Two-electron density-matrix bounds for HAlSiH, (7e, 8o)

The model geometry is planar Cs, with these bond lengths in Å: Al–Si 2.30; Al–H1 1.60; Si–H2 1.64. Angles: H1–Al–Si 162°, H2–Si–Al 56°. Dihedral: H1–Al–Si–H2 0°. H is the Coulomb Hamiltonian of 7 electrons in the 8 natural orbitals of a ²A″ CASSCF/def2-SVP solution, with 11 inner orbitals (9 a′, 2 a″) kept full. This finite model is defined by its integrals in double precision, and its lower bounds say nothing about the continuum.

Orbitals (Cs labels; main atomic weights):
1 (a′): σ(Al–Si, Si–H2); Si 3s 43%, H2 1s 21%, Al 3p 15%
2 (a′): mixed; Si 3p 33%, H2 1s 32%, Al 3p 17%
3 (a′): mixed; Si 3p 46%, Si 3s 27%
4 (a″): π(Al–Si); Si 3p 68%, Al 3p 31%
5 (a′): mixed; Si 3p 54%, Al 3s 18%
6 (a″): π*(Al–Si); Al 3p 52%, Si 3p 30%, non-valence 18%
7 (a′): σ*(Si–H2); Si 3p 47%, H2 1s 30%
8 (a′): mixed; Al 3p 40%, H2 1s 11%, non-valence 32%

The determinant Φ with occupations |22210000⟩ and unpaired spins up lies at −531.7481 hartree. E is H's lowest doublet eigenvalue, in millihartree (mEh) from there, and −E will be called the correlation energy. How closely does each positivity condition bound E, and what does it forbid?

Energy bounds are rounded outwards (lower ones down, upper ones up). The gaps and percentages that follow come from the printed numbers, and are rounded down where marked ≥.

⟨H⟩ is linear in the one- and two-electron density matrices (the moments), so its minimum under conditions that every state obeys is a lower bound, here certified in interval arithmetic. The minimizing moments are called the optimum. With annihilators a, occupations n = a†a and their total N, ⟨B†B⟩ ≥ 0 for any linear combination B of monomials aa (D), a†a† (Q) or a†a (G). For aaa (T1) or a†aa (T2), the three-electron terms cancel in ⟨B†B + BB†⟩ ≥ 0. With S_z = S = 1/2, the sum rules are ⟨X(N↑ − 4)⟩ = ⟨X(N↓ − 3)⟩ = ⟨XS₊⟩ = 0 for X = 1 or a†a. They fix 6 ↑↑, 12 ↑↓ and 3 ↓↓ electron pairs, and 6, 20 and 10 hole pairs. The 1,596 distinct moments fill blocks of these sizes.
operators | A′ | A″
D, Q, ΔS_z = 0 | 40 | 24
D, Q, ΔS_z = ±1 | 16 | 12
G, ΔS_z = 0 | 80 | 48
G, ΔS_z = ±1 | 40 | 24
T1, ΔS_z = ±1/2 | 120 | 104
T1, ΔS_z = ±3/2 | 26 | 30
T2, ΔS_z = ±1/2 | 408 | 328
T2, ΔS_z = ±3/2 | 120 | 104

H couples Φ by V = 70 mEh to a function with occupations |22012000⟩ that lies Δ = 537 above it, so those two alone reach about Δ/2 − √(V² + Δ²/4) = −9.0. Full CI (1,148 ²A″ functions) gives a state Ψ with the leading weights |22210000⟩ 0.925, |22012000⟩ 0.010, |22101100⟩ 0.0063, |22010200⟩ 0.0055, |21111001⟩ 0.0048, |20210020⟩ 0.0044 and occupations 1.982, 1.953, 1.927, 0.993, 0.052, 0.036, 0.031, 0.025. Ψ proves E ≤ −64.882 and is numerically exact, so a lower bound's gap to that is its own slack. Among cheaper upper bounds, CISD (146 functions) gives −61.2, CISDT (484 functions) gives −62.8 and CISDTQ (900 functions) gives −64.826, with excitations counted by orbital occupations.

In the ladder, Pauli caps each spin orbital at one electron. An eigenvalue is the least value of a condition's mean square over B with coefficients of norm 1, and the last column has those below −10⁻⁵ of the next two conditions, at each optimum.
conditions | E ≥ | gap | gap over −E | seconds | eigenvalues
D | −2122 | 2057.118 | 3171% | 1.5 | Q −2.4, G −8.7
D+Pauli | −1396 | 1331.118 | 2052% | 1.5 | Q −1.0, G −4.0
DQ | −370 | 305.118 | 470% | 1.4 | G −1.5, T1 −0.37
DG | −89.9 | 25.018 | 39% | 1.9 | Q −0.036, T1 −0.037
DQG | −83.44 | 18.558 | 29% | 2.1 | T1 −0.020, T2 −0.026
DQG+T1 | −71.38 | 6.498 | 10% | 3.7 | T2 −0.0051
DQG+T2 | −65.427 | 0.545 | 0.84% | 24 | –
DQG+T1+T2 | −65.427 | 0.545 | 0.84% | 30 | –

D alone lets orbital 1 [σ(Al–Si, Si–H2)] hold 3.01 electrons, and Pauli closes 35% of the D gap.

The D+Pauli optimum violates Q, for example on orbitals 1 [σ(Al–Si, Si–H2)] and 2 [mixed]. Take B₁ = a†₂↑a†₂↓ and B₂ = a†₁↑a†₁↓.
rounded mean of | Ψ | D+Pauli
B₁†B₁ = (1−n₂↑)(1−n₂↓) = 1 − n₂↑ − n₂↓ + n₂↑n₂↓ | 0.012 | 0.683
B₂†B₂ = (1−n₁↑)(1−n₁↓) = 1 − n₁↑ − n₁↓ + n₁↑n₁↓ | 0.003 | 0.223
B₁†B₂ = a₂↓a₂↑a†₁↑a†₁↓ = a†₁↑a†₁↓a₂↓a₂↑ | 0.005 | −1.117
In the last column the cross term's size exceeds the Cauchy–Schwarz limit √(0.683×0.223) = 0.390. For B = B₁ + B₂, ⟨B†B⟩ = 0.683 + 0.223 − 2×1.117 = −1.328, against 0.025 in Ψ. In all, Q closes 77% of the D+Pauli gap. Imposing this 2×2 block alone gives E ≥ −1357, or 3.8% of the gain from Q. All of Q on these 2 orbitals gives E ≥ −1237, or 15% of that gain.

The DQ optimum violates G, for example on orbitals 4 [π(Al–Si)] and 6 [π*(Al–Si)]. For B = a†₄↑a₆↑, B†B = (1−n₄↑)n₆↑ = n₆↑ − n₄↑n₆↑ has the mean 0.013 in Ψ, but −0.321 in that optimum. In all, G closes 94% of the DQ gap. Imposing this inequality alone gives E ≥ −367, or 1.0% of the gain from G. All of G on these 2 orbitals gives E ≥ −359, or 3.8% of that gain.

The DG optimum violates Q, for example on orbitals 2, 3, 5 [mixed]. Take B₁ = a†₅↑a†₅↓, B₂ = a†₃↑a†₃↓ and B₃ = a†₂↑a†₂↓.
rounded mean of | Ψ | DG
B₁†B₁ = (1−n₅↑)(1−n₅↓) = 1 − n₅↑ − n₅↓ + n₅↑n₅↓ | 0.9642 | 0.9538
B₂†B₂ = (1−n₃↑)(1−n₃↓) = 1 − n₃↑ − n₃↓ + n₃↑n₃↓ | 0.0215 | 0.0232
B₃†B₃ = (1−n₂↑)(1−n₂↓) = 1 − n₂↑ − n₂↓ + n₂↑n₂↓ | 0.0119 | 0.0151
B₁†B₂ = a₅↓a₅↑a†₃↑a†₃↓ = a†₃↑a†₃↓a₅↓a₅↑ | −0.1010 | −0.1223
B₁†B₃ = a₅↓a₅↑a†₂↑a†₂↓ = a†₂↑a†₂↓a₅↓a₅↑ | −0.0500 | −0.0842
B₂†B₃ = a₃↓a₃↑a†₂↑a†₂↓ = a†₂↑a†₂↓a₃↓a₃↑ | 0.0088 | −0.0024
For B = B₁ + 4B₂ + 4B₃, the last column gives ⟨B†B⟩ = 0.9538 + 16×0.0232 + 16×0.0151 − 8×0.1223 − 8×0.0842 − 32×0.0024 = −0.1622, against 0.5722 in Ψ. In all, Q closes 26% of the DG gap. Imposing this 3×3 block alone gains next to nothing. All of Q on these 3 orbitals gains next to nothing.

The DQG optimum violates T1, for example on orbitals 3 [mixed], 4 [π(Al–Si)] and 6 [π*(Al–Si)]. For B = a₆↑a₄↑a₃↑ (braces are anticommutators), {B†, B} = n₃↑n₄↑n₆↑ + (1−n₃↑)(1−n₄↑)(1−n₆↑) = 1 − n₃↑ − n₄↑ − n₆↑ + n₃↑n₄↑ + n₃↑n₆↑ + n₄↑n₆↑ has the mean 0.003 in Ψ, but −0.002 in that optimum. In all, T1 closes 65% of the DQG gap. Imposing this inequality alone gives E ≥ −83.40, or 0.3% of the gain from T1. All of T1 on these 3 orbitals gives E ≥ −83.39, or 0.4% of that gain.

The DQG optimum violates T2, for example on orbitals 1 [σ(Al–Si, Si–H2)], 3 [mixed], 4 [π(Al–Si)] and 6 [π*(Al–Si)]. Take B₁ = a†₄↓a₄↑a₃↑ and B₂ = a†₁↓a₆↑a₄↑.
rounded mean of | Ψ | DQG
{B₁†, B₁} = n₃↑n₄↑(1−n₄↓) + (1−n₃↑)(1−n₄↑)n₄↓ = n₄↓ + n₃↑n₄↑ − n₃↑n₄↓ − n₄↑n₄↓ | 0.9490 | 0.9405
{B₂†, B₂} = (1−n₁↓)n₄↑n₆↑ + n₁↓(1−n₄↑)(1−n₆↑) | 0.0047 | 0.0027
{B₁†, B₂} = [n₄↑ + (1−n₄↑)]a†₁↓a†₃↑a₆↑a₄↓ = a†₁↓a†₃↑a₆↑a₄↓ | 0.0501 | 0.0755
In the last column the cross term's size exceeds the Cauchy–Schwarz limit √(0.9405×0.0027) = 0.0504. For B = B₁ − 9B₂, ⟨B†B + BB†⟩ = 0.9405 + 81×0.0027 − 18×0.0755 = −0.1998, against 0.4279 in Ψ. In all, T2 closes 97% of the DQG gap. Imposing this 2×2 block alone gives E ≥ −83.40, or 0.2% of the gain from T2. All of T2 on these 4 orbitals gives E ≥ −83.26, or 1.0% of that gain.

T2 closes 92% of the DQG+T1 gap. Its eigenvalue −0.0051 at that optimum belongs to B = 0.26 n₅↑a₃↑ − 0.21 n₆↑a₃↑ − 0.20 a†₁↓a₂↓a₂↑ + 0.19 n₁↓a₃↑ − 0.17 n₄↓a₃↑ + …

The optima's moments, here and above, are uncertified. In this selection, n with no arrow counts both spins, and S is an orbital's spin.
rounded mean of | Ψ | DQG+T1+T2 | DQG+T1 | DQG | DQ
n₁ | 1.982 | 1.982 | 1.978 | 1.965 | 1.483
n₂ | 1.953 | 1.951 | 1.940 | 1.935 | 1.290
n₃ | 1.927 | 1.926 | 1.912 | 1.901 | 1.237
n₄ | 0.993 | 0.993 | 1.001 | 1.002 | 1.032
n₅ | 0.052 | 0.053 | 0.063 | 0.073 | 0.576
n₆ | 0.036 | 0.037 | 0.040 | 0.045 | 0.540
n₇ | 0.031 | 0.032 | 0.035 | 0.041 | 0.427
n₈ | 0.025 | 0.026 | 0.030 | 0.039 | 0.414
a†₅↑a†₅↓a₃↓a₃↑ | −0.101 | −0.101 | −0.106 | −0.109 | −0.323
a†₆↑a†₆↓a₃↓a₃↑ | −0.073 | −0.074 | −0.079 | −0.081 | −0.360
a†₇↑a†₇↓a₂↓a₂↑ | −0.067 | −0.068 | −0.072 | −0.074 | 0.061
S₃·S₅ | −0.007 | −0.007 | −0.007 | −0.007 | 0.048
S₂·S₃ | −0.005 | −0.005 | −0.006 | −0.002 | −0.005

So −65.427 ≤ E ≤ −64.882. CISD provably holds at least 61.2/83.44 ≥ 73.3% of the correlation energy by DQG, and 61.2/65.427 ≥ 93.5% by DQG+T1+T2.